Free energy of the spin-½ transverse-field Ising antiferromagnet on the square-kagome lattice at T = 3

The infinite square-kagome lattice has sites A to F in each cell (x,y). The bonds are A–B, A–C, A–D, A–F(0,−1), B–C(1,0), B–E, B–F(0,−1), C–D, C–E(−1,0), D–E, D–F, E–F and their translates, where a bare letter means cell 0. Each site has Pauli matrices X, Y, Z, and H is the sum of XᵢXⱼ over bonds and −Zᵢ over sites. Bound f = −T ln tr e^(−H/T) per site.

Bounds are rounded outwards (lower ones down, upper ones up). Gaps and their scale Δ come from the printed numbers, and Δ is rounded up.

Cover the lattice with copies of a tile of N sites. The product of their Gibbs states gives Nf ≤ −T ln tr e^(−H_tile/T) + ⟨cut bonds⟩ (Gibbs–Bogoliubov). For a lower bound, put bonds related by H's symmetries in one class, and divide each coupling in the tile by the share of its class that the tiles keep. H is then the mean of that tiling's symmetric images, and as f is concave in H, Nf is at least the scaled tile's free energy.

The tile 1 = A, 2 = B, 3 = C, 4 = D, 5 = E, 6 = F has the trace e^(2.51) + e^(2.32) + e^(2.06) + e^(1.90) + e^(1.79) + … ≈ 126.15, and the cut bonds average zero, so f ≤ −2.4187. Scaling 1–3, 3–4, 4–6, 5–6 by 2 makes the trace e^(3.14) + e^(3.08) + e^(2.49) + e^(2.43) + e^(2.40) + … ≈ 192.2, so f ≥ −2.6293.

Now order the sites by y, then x, then letter. Give each a shield, a few earlier sites, and let h be its bonds to earlier sites plus its field. By strong subadditivity, f is at least the mean over sites of ⟨h⟩ − T[S(site and shield) − S(shield)]. Each term alone is at least −T ln λmax(R), where R is e^(−h/T) traced over the site.
A has the earlier neighbour F(0,−1), and R = 2.226. Its shield then grows by B(−1,0), E(−1,0), F(1,−1).
B has the earlier neighbours A, F(0,−1), and R has eigenvalues 2.112 (×2), 2.582 (×2). Its shield then grows by F(1,−1), B(−1,0).
C has the earlier neighbours A, E(−1,0), B(−1,0), and R has eigenvalues 2.226 (×6), 3.218 (×2). Its shield then grows by B.
D has the earlier neighbours C, A, and R has eigenvalues 2.112 (×2), 2.582 (×2). Its shield then grows by B, F(1,−1).
E has the earlier neighbours D, B, and R has eigenvalues 2.112 (×2), 2.582 (×2). Its shield then grows by F(1,−1), F(−1,0).
F has the earlier neighbours E, D, and R has eigenvalues 2.112 (×2), 2.582 (×2). Its shield then grows by F(−1,0), F(1,−1).
So −(1/2) ln(2.226 × 2.582 × 3.218 × 2.582 × 2.582 × 2.582) gives f ≥ −2.89. The Markov entropy decomposition instead minimizes that mean over density matrices that agree wherever their images under H's symmetries overlap, with shields grown to k sites. Its gap to the best tiling's f ≤ −2.4187 is given relative to Δ = 0.412, the most that the best lower bound lets f lie below −T ln 2.
k | unknown averages | f ≥ | gap/Δ | time
1 | 65 | −2.5147 | 23% | 0.3 s
2 | 75 | −2.5146 | 23% | 0.3 s
3 | 237 | −2.4939 | 18% | 0.5 s
4 | 1206 | −2.4905 | 17% | 4 s

These are some uncertified averages in the density matrices that attain those bounds, with a dash where none of them holds the sites.
average | k = 1 | k = 2 | k = 4
⟨XX⟩ on A, B | −0.260 | −0.260 | −0.229
⟨XX⟩ on A, C | −0.215 | −0.215 | −0.212
⟨Z⟩ on A | 0.288 | 0.288 | 0.292
⟨Z⟩ on C | 0.294 | 0.293 | 0.294
⟨XX⟩ on A, B(−1,0) | 0.335 | 0.078 | 0.047
⟨XX⟩ on F(0,−1), B(−1,0) | – | −0.349 | −0.011
⟨XX⟩ on A, E(−1,0) | 0.335 | 0.590 | 0.049
⟨XX⟩ on D, B | 0.919 | 0.919 | 0.141

For comparison, the high-temperature series −T ln 2 − (3/2)T⁻¹ + (2/3)T⁻² + (3/4)T⁻³ is no bound. It is set beside the bounds on f here.
T | k = 3 ≥ | tiles ≤ | series
12 | −8.439 | −8.412 | −8.438
6 | −4.391 | −4.342 | −4.387
3 | −2.494 | −2.418 | −2.478
3/2 | −1.697 | −1.608 | −1.521
3/4 | −1.423 | −1.336 | 0.443